Building the Kantorovich potential of three electrons on 8 sites of a triangular lattice

A finite lattice model has three electrons, at most one per site. Along two unit vectors at 60°, the sites are A (3,0), B (2,1), C (3,1), D (1,2), E (2,2), F (3,2), G (0,3), H (2,3):

     A
    B C
   D E F
  G   H

The Coulomb pair energy 100/r is rounded to w = 100, 58, 50, 38, 33 at squared distances r² = 1, 3, 4, 7, 9. The mean occupations are ρ = A 0.2, B 0.3, C 0.3, D 0.5, E 0.3, F 0.2, G 0.9, H 0.3. A plan is a mixture of configurations (lists of occupied sites) with these means, and V is the least mean repulsion of any plan. No quantum state with these occupations has less.

The pair energies are
    B   C   D   E   F   G   H
A 100 100  50  58  50  33  38
B     100 100 100  58  50  50
C          58 100 100  38  58
D             100  50 100  58
E                 100  58 100
F                      38 100
G                          50

Given any potential u on the sites, call a configuration's repulsion minus its sum of u its net energy. If c is the lowest of the 56 net energies, averaging gives V ≥ c + Σ u_i ρ_i. Start from the potential of ρ less the one unit of charge nearest the site (its own first), rounded: u = A 82, B 132, C 111, D 155, E 154, F 97, G 113, H 102. The lowest is AEG, with c = 149 − 82 − 154 − 113 = −200, so V ≥ −200 + 364.7 = 164.7.

If every lowest configuration has at most k electrons in a set S, but ρ(S) > k, raising u on S by δ gains δ(ρ(S) − k), until a fuller configuration ties. Each step scans many sets for an S with a large gain. It lists the configurations that are lowest, then one that ties with them soonest and its present net energy.
1. S = DG has ρ = 1.4 but gets 1 from AEG. CDG has 2 there, at 196 − 111 − 155 − 113 = −183, so δ = 17. Now u = (82, 132, 111, 172, 154, 97, 130, 102), c = −217, V ≥ 171.5.
2. S = DEFH has ρ = 1.3 but gets 1 from AEG, CDG. CDH has 2 there, at 174 − 111 − 172 − 102 = −211, so δ = 6. Now u = (82, 132, 111, 178, 160, 103, 130, 108), c = −223, V ≥ 173.3.
3. S = B has ρ = 0.3 but gets none from AEG, CDG, CDH, DFG. BGH has 1 there, at 150 − 132 − 130 − 108 = −220, so δ = 3. Now u = (82, 135, 111, 178, 160, 103, 130, 108), c = −223, V ≥ 174.2.
4. S = BDE has ρ = 1.1 but gets 1 from AEG, BGH, CDG, CDH, DFG. BEG has 2 there, at 208 − 135 − 160 − 130 = −217, so δ = 6. Now u = (82, 141, 111, 184, 166, 103, 130, 108), c = −229, V ≥ 174.8.

The lowest configurations can now be mixed into ρ, and such a plan attains the bound:
probability | configuration | repulsion | sum of u
0.2 | AEG | 58 + 33 + 58 = 149 | 378
0.2 | BGH | 50 + 50 + 50 = 150 | 379
0.2 | CDG | 58 + 38 + 100 = 196 | 425
0.2 | DFG | 50 + 100 + 38 = 188 | 417
0.1 | BEG | 100 + 50 + 58 = 208 | 437
0.1 | CDH | 58 + 58 + 58 = 174 | 403
Hence V = 0.2·149 + 0.2·150 + 0.2·196 + 0.2·188 + 0.1·208 + 0.1·174 = 174.8, which is 80.26 below the mean field, Σ_{i<j} w_ij ρ_i ρ_j = 255.06. Relative to that 80.26, the gap was 13% initially, 4.1% after step 1, 1.9% after step 2 and 0.75% after step 3.